Certifying the spin gap of the anion of 9H-purine in the Pariser–Parr–Pople model

The neutral parent is C₅H₄N₄, with the SMILES c1ncc2nc[nH]c2n1. Its nine heavy atoms, numbered in that order, have one π orbital each, and the 10 bonds are 1–2–…–9, 1–9 and 4–8. The Hamiltonian is H = −t Σ hᵢⱼ + Σ εᵢnᵢ + U Σ nᵢ↑nᵢ↓ + Σ Vᵢⱼ(nᵢ − zᵢ)(nⱼ − zⱼ), where hᵢⱼ = Σσ (c†ᵢσ cⱼσ + h.c.) hops along a bond. Here t = 2.4 eV and U = 11.26 eV. The site energy εᵢ is −2 eV on nitrogens 2, 5 and 9, −10 eV on nitrogen 7, and 0 elsewhere. The core charge zᵢ is 2 on atom 7, and 1 elsewhere. The geometry is idealized as flat, with bonds of 1.4 Å and regular rings. The last sum has each pair of atoms once. At r Å apart, Vᵢⱼ is Ohno's form U/√(1 + (Ur/14.4)²) rounded to 0.01 eV, which at the shortest distances gives 7.59 eV at 1.40 Å, 5.54 eV at 2.265 Å and 5.25 eV at 2.425 Å.

For 11 π electrons in this finite lattice model, E(S) is the lowest energy with total spin S. Which spin lies lowest, and by how much?

Bounds are rounded outwards (lower ones down, upper ones up). Gaps and percentages come from the rounded numbers.

The Hückel levels are −11.1488, −5.6960, −4.4458, −3.4753, −1.9631, 1.4521, 1.9674, 2.6375 and 4.6720 eV, so 11 free electrons leave an open shell, with one in the orbital at 1.4521 eV. Atom by atom, the frontier orbital is (0.32, 0.17, −0.56, 0.17, 0.25, −0.53, 0.07, 0.20, −0.36) at 1.4521 eV.

S | multiplets | free electrons | E(S) ≤ (numerical eigenvector)
1/2 | 6,048 | −52.01 | −26.674
3/2 | 3,780 | −48.08 | −22.981
5/2 | 720 | −41.96 | −18.576
7/2 | 36 | −32.84 | −11.983

The trial states suggest Δ = E(3/2) − E(1/2) ≈ 3.693 eV, but a positive lower bound on Δ needs a lower bound on E(3/2) above −26.674 eV. We minimize ⟨H⟩ over moments for which ⟨A†B⟩ is a positive semidefinite matrix, and verify the dual solution in interval arithmetic. The sector enters as ⟨A†Z⟩ = 0 for Z = Σnᵢ − 11 and the total Sᶻ − S and S⁺, which annihilate a multiplet's top state. Rung 0 draws A and B from 1, cᵢσ, nᵢ, nᵢ↑nᵢ↓, cᵢ↑cᵢ↓ and the spins Sᵢ, and each later rung adds a family, all together with adjoints, spin-rotated images and i ↔ j.

rung | added | moments | seconds | E(1/2) ≥ | E(3/2) ≥ | Δ ≥ | Δ ≤
0 | – | 495 and 495 | 0.7 | −32.249 | −27.883 | −1.209 | 9.268
1 | nᵢ↓cᵢ↑ on the 9 atoms | 711 and 711 | 1.0 | −30.554 | −26.779 | −0.105 | 7.573
2 | c†ᵢσ cⱼσ′ and cᵢσ cⱼσ′ on the 10 bonds | 2091 and 2091 | 17 | −28.034 | −24.674 | 2.000 | 5.053
3 | Sᶻᵢcⱼ↑ + S⁻ᵢcⱼ↓ on the 10 bonds | 2907 and 2907 | 34 | −27.819 | −24.451 | 2.223 | 4.838
4 | nᵢcⱼ↑ on the 10 bonds | 4287 and 4287 | 82 | −27.396 | −24.046 | 2.628 | 4.415

Rung 2 is the first to prove Δ > 0, and the last bracket is 48% as wide as the expected gap. For the other spins, rung 0 without the condition on S⁺ gives E(S) ≥ −22.492 eV for all S ≥ 5/2. So the ground state is a doublet, and these bounds put every other spin at least 2.628 eV higher. The differences of each rung's two lower bounds, 3.775, 3.360, 3.368 and 3.350 eV from rung 1 on, are only estimates. At rung 2, a rotation-invariant mixture with only ⟨S²⟩ ≥ 15/4 has 889 moments and gives E(3/2) ≥ −27.886 eV, a loss of 3.212 eV. Keeping Sᶻ = 3/2 but dropping the condition on S⁺ gives −24.681 eV, a loss of 0.007 eV.

Some uncertified moments at rung 4, beside the trial states', are:

moment | S = 1/2, optimum | S = 1/2, trial | S = 3/2, optimum | S = 3/2, trial
⟨Sᶻ₁⟩ | 0.054 | 0.030 | 0.184 | 0.090
⟨Sᶻ₂⟩ | 0.014 | 0.011 | 0.124 | 0.062
⟨Sᶻ₃⟩ | 0.173 | 0.234 | 0.239 | 0.315
⟨Sᶻ₄⟩ | −0.005 | −0.028 | 0.080 | 0.005
⟨Sᶻ₅⟩ | 0.049 | 0.050 | 0.166 | 0.193
⟨Sᶻ₆⟩ | 0.115 | 0.113 | 0.280 | 0.346
⟨Sᶻ₇⟩ | 0.010 | −0.009 | 0.125 | 0.136
⟨Sᶻ₈⟩ | 0.031 | 0.018 | 0.171 | 0.272
⟨h₁₂⟩ | 1.267 | 1.358 | 1.000 | 1.234
⟨h₁₉⟩ | 1.126 | 1.120 | 0.945 | 1.122
⟨h₂₃⟩ | 1.032 | 0.951 | 0.908 | 0.761
⟨h₃₄⟩ | 1.038 | 0.992 | 0.932 | 0.833
⟨h₄₅⟩ | 1.051 | 1.048 | 1.072 | 1.337
⟨h₄₈⟩ | 1.052 | 1.114 | 0.814 | 0.797
⟨h₅₆⟩ | 1.093 | 1.133 | 0.673 | 0.390
⟨h₆₇⟩ | 0.948 | 0.978 | 0.770 | 0.779
electrons per orbital at −1.9631 | 1.901 | 1.915 | 1.335 | 1.092
electrons per orbital at 1.4521 | 0.924 | 1.006 | 0.960 | 0.961
electrons per orbital at 1.9674 | 0.236 | 0.153 | 0.753 | 0.886
electrons per orbital at 2.6375 | 0.114 | 0.091 | 0.384 | 0.261
electrons per orbital at 4.6720 | 0.029 | 0.037 | 0.045 | 0.044